Zero-energy scattering off a soft barrier

(a) In three dimensions H = −∇² + V (ħ²/2m = 1), with V = 20r for r < 1 and V = 0 beyond. The regular zero-energy solution with ℓ = 0 has the radial part 1 − a/r outside. Enclose a.
(b) As in (a), with V = 20r³ in place of 20r.
(c) As in (a), with V = 20r⁴ in place of 20r.

Bounds are rounded outwards (lower ones down, upper ones up). Gaps and percentages come from the rounded numbers as printed.

(a) Write that part as f. Then f + Kf = 1, where K takes each rⁿ in Vf to (n + 3 − rⁿ⁺²)/((n + 2)(n + 3)). K is positive for the product (f, g) = ∫Vfg r²dr, and a = (1, (1 + K)⁻¹1). The Born terms are mₖ = (1, Kᵏ1).

m₀ = (1, 1) = 5. As K ≥ 0, a ≤ 5.

K1 = 20/3 − 5r³/3, so m₁ = (1, K1) = 100/3 − 100/21 = 200/7. Schwinger's a ≥ 2(1, g) − (g, (1 + K)g) with constant g gives a ≥ m₀²/(m₀ + m₁) = 5²/(235/7) = 35/47 > 0.744680.

m₂ = (K1, K1) = 2000/9 − 4000/63 + 50/9 = 1150/7. The same step on m₀ − a = (1, K(1 + K)⁻¹1) gives a ≤ m₀ − m₁²/(m₁ + m₂) = 5 − (200/7)²/(1350/7) = 145/189 < 0.767196.

K²1 = 350/9 − 100r³/9 + 50r⁶/63, so m₃ = (K1, K²1) = 35000/27 − 25000/63 + 1000/21 − 5000/2457 = 86000/91. With g spanned by 1 and K1, the matrix of 1 + K is M = [[235/7, 1350/7], [1350/7, 100950/91]], and b = (m₀, m₁) gives a ≥ b·M⁻¹b = 35/47 + (−50/329)²/(6150/4277) = 655/861 > 0.760743.

m₄ = (K²1, K²1) = 612500/81 − 200000/81 + 10000/27 − 200000/7371 + 3125/3969 = 3463125/637. Now the matrix of K + K² is M = [[1350/7, 100950/91], [100950/91, 4065125/637]], and b = (m₁, m₂) gives a ≤ m₀ − b·M⁻¹b = 5 − [800/189 + (−50/819)²/(14725/24843)] = 28235/37107 < 0.760908.

So 0.760743 ≤ a ≤ 0.760908, a gap of 0.022% of a itself. Numerically (uncertified) a ≈ 0.7608901. On the same scale the lower bounds 0.744680 and 0.760743 miss it by 2.1% and 0.019%, and the upper bounds 5.000000, 0.767196 and 0.760908 by 557%, 0.83% and 0.0024%. The partial sums of the Born series Σ(−1)ᵏmₖ are 5.00, −23.6, 141, −804 and 4632, and it diverges, since its terms have begun to grow.

(b) m₀ = (1, 1) = 10/3. As K ≥ 0, a ≤ 10/3 < 3.3333334.

K1 = 4 − 2r⁵/3, so m₁ = (1, K1) = 40/3 − 40/33 = 400/33. Schwinger's a ≥ 2(1, g) − (g, (1 + K)g) with constant g gives a ≥ m₀²/(m₀ + m₁) = (10/3)²/(170/11) = 110/153 > 0.7189542.

m₂ = (K1, K1) = 160/3 − 320/33 + 5/9 = 4375/99. The same step on m₀ − a = (1, K(1 + K)⁻¹1) gives a ≤ m₀ − m₁²/(m₁ + m₂) = 10/3 − (400/33)²/(5575/99) = 5330/7359 < 0.7242832.

K²1 = 44/3 − 8r⁵/3 + 4r¹⁰/33, so m₃ = (K1, K²1) = 1760/9 − 3680/99 + 280/99 − 160/2079 = 335000/2079. With g spanned by 1 and K1, the matrix of 1 + K is M = [[170/11, 5575/99], [5575/99, 426875/2079]], and b = (m₀, m₁) gives a ≥ b·M⁻¹b = 110/153 + (−125/5049)²/(28375/212058) = 5420/7491 > 0.7235349.

So 0.7235349 ≤ a ≤ 0.7242832, a gap of 0.10% of a itself. Numerically (uncertified) a ≈ 0.72354300. On the same scale the lower bounds 0.7189542 and 0.7235349 miss it by 0.63% and 0.0011%, and the upper bounds 3.3333334 and 0.7242832 by 361% and 0.10%. The partial sums of the Born series Σ(−1)ᵏmₖ are 3.33, −8.79, 35.4 and −126, and it diverges, since its terms have begun to grow.

(c) m₀ = (1, 1) = 20/7. As K ≥ 0, a ≤ 20/7 < 2.857143.

K1 = 10/3 − 10r⁶/21, so m₁ = (1, K1) = 200/21 − 200/273 = 800/91. Schwinger's a ≥ 2(1, g) − (g, (1 + K)g) with constant g gives a ≥ m₀²/(m₀ + m₁) = (20/7)²/(1060/91) = 260/371 > 0.700808.

m₂ = (K1, K1) = 2000/63 − 4000/819 + 2000/8379 = 328000/12103. The same step on m₀ − a = (1, K(1 + K)⁻¹1) gives a ≤ m₀ − m₁²/(m₁ + m₂) = 20/7 − (800/91)²/(434400/12103) = 34780/49413 < 0.703864.

K²1 = 650/63 − 100r⁶/63 + 50r¹²/819, so m₃ = (K1, K²1) = 130000/1323 − 10000/637 + 110000/108927 − 400/17199 = 1011200/12103. With g spanned by 1 and K1, the matrix of 1 + K is M = [[1060/91, 434400/12103], [434400/12103, 1339200/12103]], and b = (m₀, m₁) gives a ≥ b·M⁻¹b = 260/371 + (−8000/641459)²/(4852800/85314047) = 27740/39429 > 0.703543.

So 0.703543 ≤ a ≤ 0.703864, a gap of 0.046% of a itself. Numerically (uncertified) a ≈ 0.7035456. On the same scale the lower bounds 0.700808 and 0.703543 miss it by 0.39% and 0.00037%, and the upper bounds 2.857143 and 0.703864 by 306% and 0.045%. The partial sums of the Born series Σ(−1)ᵏmₖ are 2.86, −5.93, 21.2 and −62.4, and it diverges, since its terms have begun to grow.